Exactly solvable pieces for the spin-1/2 Heisenberg model on the hyperoctagon lattice

Spins 1/2 sit on the infinite hyperoctagon lattice (the cubic three-coordinated net (10,3)-a). Its 3D cell has four sites (A1 to A4), and A3(0,1,0) is A3 shifted by (0,1,0) cells. Each cell's six bonds are equivalent, with J = 1: A1–A2, A1–A3(0,1,0), A1–A4(0,0,−1), A2–A3, A2–A4, A3–A4(1,0,0).
H = Σ J Sᵢ·Sⱼ counts each bond once, with ħ = 1. Bound the ground-state energy per site, e.

Decimal bounds are rounded outwards (lower ones down, upper ones up). Gaps and percentages come from the printed numbers.

Let c be the mean of ⟨S·S⟩ over the bonds. There are 3/2 bonds per site, so e = (3/2)c. An operator inequality on a small piece, averaged over its symmetry copies, constrains c in any state. Minimizing e under such constraints gives a lower bound. A piece's sites are numbered as listed, and a sum of spins shares its letter with its quantum number.

Single bonds allow −3/4 ≤ c ≤ 1/4, so e ≥ −9/8, with the optimum c = −3/4.

Stars.
(a) On the three-arm star {A1, A2, A3(0,1,0), A4(0,0,−1)}, K = S₂+S₃+S₄ and T = S₁+K give S₁·K = (1/2)T(T+1) − (1/2)K(K+1) − 3/8, with minimum −5/4 at (K, T) = (3/2, 1) (next −3/4 at (1/2, 0), then 1/4 at (1/2, 1)). Its three bonds give 3c ≥ −5/4, which the last optimum's −9/4 violates.
By (a), e = (1/2)(3c) ≥ −5/8, now at c = −5/12.

Trial states give upper bounds.
Put A2 down and A1, A3 and A4 up, reversing with each step along the first, second or third axis. Then 6 of 6 bonds are antiparallel, so c = −1/4 and e ≤ −3/8 = −0.375.
On each antiparallel bond, with i up and j down, now apply exp(−2iθ SˣᵢSʸⱼ), and write s = sin θ, u = cos θ. These gates commute, and a partner of spin S shortens a site's mean spin by u^(2S). Summing 2S over a site's partners gives m = 3. With g = uᵐ⁻¹, a gated bond's ⟨S·S⟩ is multiplied by gᵢgⱼ + s(gᵢ + gⱼ):
  c = −(1/4)u⁴ − (1/2)su²
At s = 0.36, c ≈ −0.3461 and e ≤ −0.5191.
Or isolate the bonds {A1, A2} and {A3, A4(1,0,0)}, repeated in every cell. Rotation-averaged ground states make all other bonds vanish. So e ≤ (−2 × 3/4)/4 = −3/8 = −0.375.

Each row keeps the pieces above it, except in the last column. Gaps run from the exact fractions above to the −0.5191 of the gated state, relative to its magnitude.
pieces added | inequalities kept for these pieces (the strongest for each left side) | e ≥ | gap | e ≥ from these and single bonds
single bonds | 2 | −1.1250 | 117% | −1.1250
stars | 1 | −0.6250 | 20% | −0.6250

So −0.6250 ≤ e ≤ −0.5191.